Quantum Max Cut on a graph with 7 vertices and 10 edges

On 7 qubits, hᵢⱼ = (1 − SWAPᵢⱼ)/2 projects on a singlet. Bound the top eigenvalue λ of Σ hᵢⱼ over the 10 edges 1–2, 1–7, 2–3, 2–5, 3–4, 3–6, 4–5, 5–6, 5–7, 6–7.

Bounds are rounded outwards (lower ones down, upper ones up). Percentages come from the printed bounds, and the share of λ that the matching achieves is rounded down.

Any state's score bounds λ from below. A maximum cut, {1,3,5} | {2,4,6,7}, misses 6–7, and scores 9/2 as a product state. Singlets on the matching 1–7, 3–6, 4–5 leave 1/4 on the other edges, and score 3 + 7/4 = 4.75.

From above, a star of d edges has Σh ≤ (d+1)/2, so the positive parts of 2⟨h⟩ − 1 form a fractional matching. Its dual, yᵢ + yⱼ ≥ 1 with y = 1/2 on every vertex, gives λ ≤ (10 + 3.5)/2 = 6.75.

Squares of Hermitian operators are nonnegative, and expand by h² = h and {hᵢⱼ, hᵢₖ} = (hᵢⱼ + hᵢₖ − hⱼₖ)/2.
  (3 − 2(h₁₂ + h₁₇))² = 9 − 6(h₁₂ + h₁₇) − 2h₂₇, weight 1
  (2 − (h₂₃ + h₃₄ + h₃₆))² = 4 − 2(h₂₃ + h₃₄ + h₃₆) − 0.5(h₂₄ + h₂₆ + h₄₆), weight 3
  (3 − 2(h₂₅ + h₄₅))² = 9 − 6(h₂₅ + h₄₅) − 2h₂₄, weight 1
  (3 − 2(h₅₆ + h₅₇ + h₆₇))² = 9 − 6(h₅₆ + h₅₇ + h₆₇), weight 1
The weighted sum is ≥ 0, with constant 9 + 3×4 + 9 + 9 = 39. Dropping non-edges, each coefficient of −h should reach 6:
  1–2: 6
  1–7: 6
  2–3: 3×2 = 6
  2–5: 6
  3–4: 3×2 = 6
  3–6: 3×2 = 6
  4–5: 6
  5–6: 6
  5–7: 6
  6–7: 6
So λ ≤ 39/6 = 6.5.

Diagonalization certifies 5.98166 ≤ λ ≤ 5.98167. Measured from the lower end, the stars are 13% off and these squares 8.7%. At level k of a hierarchy, a semidefinite program finds the best sum of squares of degree-k polynomials in Paulis or swaps:
  Pauli level 1 (21 moments): λ ≤ 8.5731, 43% off
  swap level 1 (126 moments): λ ≤ 6.0401, 0.98% off
  Pauli level 2 (126 moments): λ ≤ 5.9993, 0.29% off
  swap level 2 (231 moments, 2 s): λ ≤ 5.98167, <0.001% off

Uncertified ⟨h⟩ at swap level 1 (in brackets, the top eigenstate): 0.64 (0.56) on 1–2, 0.78 (0.88) on 1–7, 0.58 (0.59) on 2–3, 0.65 (0.66) on 2–5, 0.73 (0.68) on 3–4, 0.62 (0.69) on 3–6, 0.68 (0.63) on 4–5, 0.49 (0.57) on 5–6, 0.46 (0.53) on 5–7, 0.40 (0.19) on 6–7. The relaxation puts 7.659 on the 21 pairs within {1…7}, where a total spin ≥ 1/2 allows (7 − 1)(7 + 3)/8 = 7.5. That constraint alone gives 6.0085, closing 54% of the gap.

Total spin 7/2 scores 0. For each lower total spin S, the top eigenvalue, and its bound from swap level 1 with ⟨hS²⟩ = S(S+1)⟨h⟩ imposed:
  S = 5/2, irrep [6,1], dimension 7 − 1 = 6: 2.891; bound 2.892
  S = 3/2, irrep [5,2], dimension 21 − 7 = 14: 4.797; bound 4.841
  S = 1/2, irrep [4,3], dimension 35 − 21 = 14: 5.982; bound 5.997
Only S = 1/2 has a bound reaching λ.

By the printed squares alone, the matching achieves 4.75/6.5 ≥ 73.0% of λ. With an integral matching the star formula would read (10 + 3)/2 = 6.5, and the squares prove that too.